Diffusion coefficient of a generalized exclusion process with up to 3 particles a site

Each site of an infinite chain holds 0 to 3 particles. Strings of adjacent sites change at these rates:
10 ⇌ 01: 1 both ways
11 ⇌ 02: 8 forward, 4 back
12 ⇌ 03: 2 forward, 4 back
20 ⇌ 11: 4 forward, 8 back
21 ⇌ 12: 2 both ways
22 ⇌ 13: 3/4 forward, 3 back
30 ⇌ 21: 4 forward, 2 back
31 ⇌ 22: 3 forward, 3/4 back
32 ⇌ 23: 4 both ways
In equilibrium the sites are independent, and 0, 1, 2, 3 have probabilities 8/17, 4/17, 4/17, 1/17. Particles are conserved, so there is no gap: if nothing else is conserved, hydrodynamics predicts that a wave of small wave number k relaxes at the rate Dk². Bound the Green–Kubo coefficient D.

Bounds are rounded outwards (lower ones down, upper ones up). Percentages come from the printed bounds, and the one after “at least” is rounded down.

The density is 15/17, and the particle number's variance per site is χ = 268/289. By the Varadhan–Spohn formula, Dχ is the infimum of ΣPc(d + δG)². The sum is over the forward moves, of probability P, rate c and particle displacement d, and δG is the change in any weighted count G of local patterns. G = 0 gives Dχ ≤ (32/289) + (16/289)(8) + (16/289)(2) + (32/289)(4) + (16/289)(2) + (16/289)(3/4) + (8/289)(4) + (4/289)(3) + (4/289)(4) = 424/289, so D ≤ 106/67.

Upper bounds. Let N count a pattern, with * for any site. Scaling one count optimally removes b²/A, where b = ΣPc·d·δG and A = ΣPc·δG². For G = N(12) − N(21), the flux Pc, in units of 1/83521, splits by (d, δG) as (1, −1): 39936, (1, 0): 58536, (1, 1): 20704, (1, 2): 3360. The distinct gains from a pattern of up to 2 sites that contains no 0, alone or less its mirror image:
G | b | A | D ≤
N(12) | −368/4913 | 0.5734 | 1.572
N(13) | −16/4913 | 0.1625 | 1.583
N(23) | 144/4913 | 0.1193 | 1.575
N(12) − N(21) | −736/4913 | 0.8870 | 1.555
N(13) − N(31) | −32/4913 | 0.2778 | 1.582
N(23) − N(32) | 288/4913 | 0.2908 | 1.570
Together, N(12) − N(21) and N(23) − N(32) have A = [[74080,11616], [11616,24288]]/83521 and b = (−736/4913, 288/4913). The weights −A⁻¹b = (0.217, −0.305) remove b·A⁻¹b, and give D ≤ 1.528.

Lower bounds. Take other reversible rates a, of either sign, on the same moves, such that forward minus backward rates in a window equal h(window less its last site) − h(window less its first). Then ΣPa·δG = 0 for every G, and Cauchy–Schwarz gives Dχ ≥ (ΣPad)²/Σ(Pa²/c).
With each rule padded to 2 sites, take a = 2 for 10→01, 10 for 11→02, 3 for 12→03, 5 for 20→11, 6 for 21→12, 1 for 22→13, 6 for 30→21, 4 for 31→22, 1 for 32→23. Then h = 2[1] + 5[2] + 6[3], where brackets test a pattern. So Dχ ≥ (36/17)²/(3011/867), and D ≥ 1.392.

Optimizing over all patterns, or all such rates, within a window:
sites | independent choices of a | D ≥ | D ≤ | seconds
2 | 3 | 1.394 | 1.528 | <0.01
3 | 3 | 1.394 | 1.520 | 0.07
4 | 24 | 1.501 | 1.518 | 1
5 | 78 | 1.504 | – | 1

So 1.504 ≤ D ≤ 1.518, a width of 0.92% of the upper bound. The uncorrelated estimate G = 0 is too high by at least 4.2%. With the same rates at other densities (a on 4 sites, G on 3):
density | bound from G = 0 | D ≥ | D ≤
399/6193 | 1.303 | 1.296 | 1.297
63/265 | 1.518 | 1.487 | 1.490
165/83 | 1.838 | 1.760 | 1.776
2871/1097 | 2.869 | 2.850 | 2.853